Rydberg blockade on a line of 12, at detuning Δ = 1

12 atoms are numbered along a line, and first and second neighbours are blockaded. No such pair may be doubly excited. In units of half the Rabi frequency, H = −Σ σˣᵢ − Δk on the allowed configurations, where k counts excited atoms and Δ = 1. Bound the lowest energy E₀.

Bounds, including those on Hψ/ψ, ⟨k⟩ and the cliques' levels, are rounded outwards (lower ones down, upper ones up). Widths come from the printed bounds.

Keeping the blockade only inside the cliques {1,2,3}, {4,5,6}, {7,8,9}, {10,11,12} enlarges the space, which can only lower the energy. Each clique is then a superatom whose drive grows as √size, with lowest level −(1 + √(1 + 4×3))/2 > −2.303, so E₀ ≥ −4×2.303 = −9.212.

Off-diagonal elements are ≤ 0, so E₀ ≥ min Hψ/ψ for any ψ > 0 (Barta). The N(k) configurations with k excitations leave at most F(k) atoms free to be excited. Take ψ = 0.77ᵏ. Then Hψ/ψ (last column) is lowest for an excited set that leaves the most free:
k | N | such a set | its free atoms | F | −k/0.77 − k − 0.77F ≥
0 | 1 | {} | {1…12} | 12 | −9.24
1 | 12 | {1} | {4…12} | 9 | −9.23
2 | 45 | {1,4} | {7…12} | 6 | −9.22
3 | 56 | {1,4,7} | {10,11,12} | 3 | −9.21
4 | 15 | {1,4,7,10} | {} | 0 | −9.2
So this ψ gives E₀ ≥ −9.24. From above, ψ = 0.75ᵏ weights the rows by N×0.5625ᵏ ≈ 1, 6.75, 14.2, 9.97, 1.50. The unrounded weights give ⟨k⟩ ≥ 2.126, so E₀ ≤ −(1 + 2/0.75)⟨k⟩ ≤ −7.79.

Now let ψ be any function of k. Barta gives E₀ ≥ −9.22 if every ratio r(k) = ψ(k+1)/ψ(k) has F(k)r(k) ≤ 9.22 − k − k/r(k−1). Rounding each down:
  r(0) = 9.22/12 → 0.768
  r(1) = (9.22 − 1 − 1/0.768)/9 → 0.768
  r(2) = (9.22 − 2 − 2/0.768)/6 → 0.769
  r(3) = (9.22 − 3 − 3/0.769)/3 → 0.772
and finally 9.22 − 4 − 4/0.772 ≈ 0.039 ≥ 0. This is a tridiagonal eigenproblem with squared off-diagonals (k+1)F(k) = 12, 18, 18, 12. Rayleigh's upper bound replaces F(k) by its mean (k+1)N(k+1)/N(k), giving 12, 2²×45/12 ≈ 15.0, 3²×56/45 ≈ 11.2, 4²×15/56 ≈ 4.29.

Barta's and Rayleigh's bounds, each optimized separately, with parameters counted after symmetry and widths relative to the 4.0815 that driving provably gains below −4:
  ψ(k), from the two tridiagonal eigenvalues (4 parameters): [−9.2112, −7.8372], 34%
  a factor per excited atom (6 parameters): [−9.2112, −8.0131], 29%
  × a function of k (9 parameters): [−8.8597, −8.0265], 20%
  × a factor per free atom (14 parameters): [−8.2653, −8.0750], 4.7%
  × pair factors at distance 2 in the blockade graph (18 parameters): [−8.1684, −8.0764], 2.3%
  eigenvector (all 129 configurations): [−8.0816, −8.0815]

Elsewhere ψ(k) gives [−2.59, −2.45] at Δ = −4, [−6.93, −5.95] at Δ = 0, [−12.01, −10.38] at Δ = 2 and [−80.60, −80.21] at Δ = 20. For large Δ the ends approach −4Δ − 12/Δ and −4Δ − 4.29/Δ.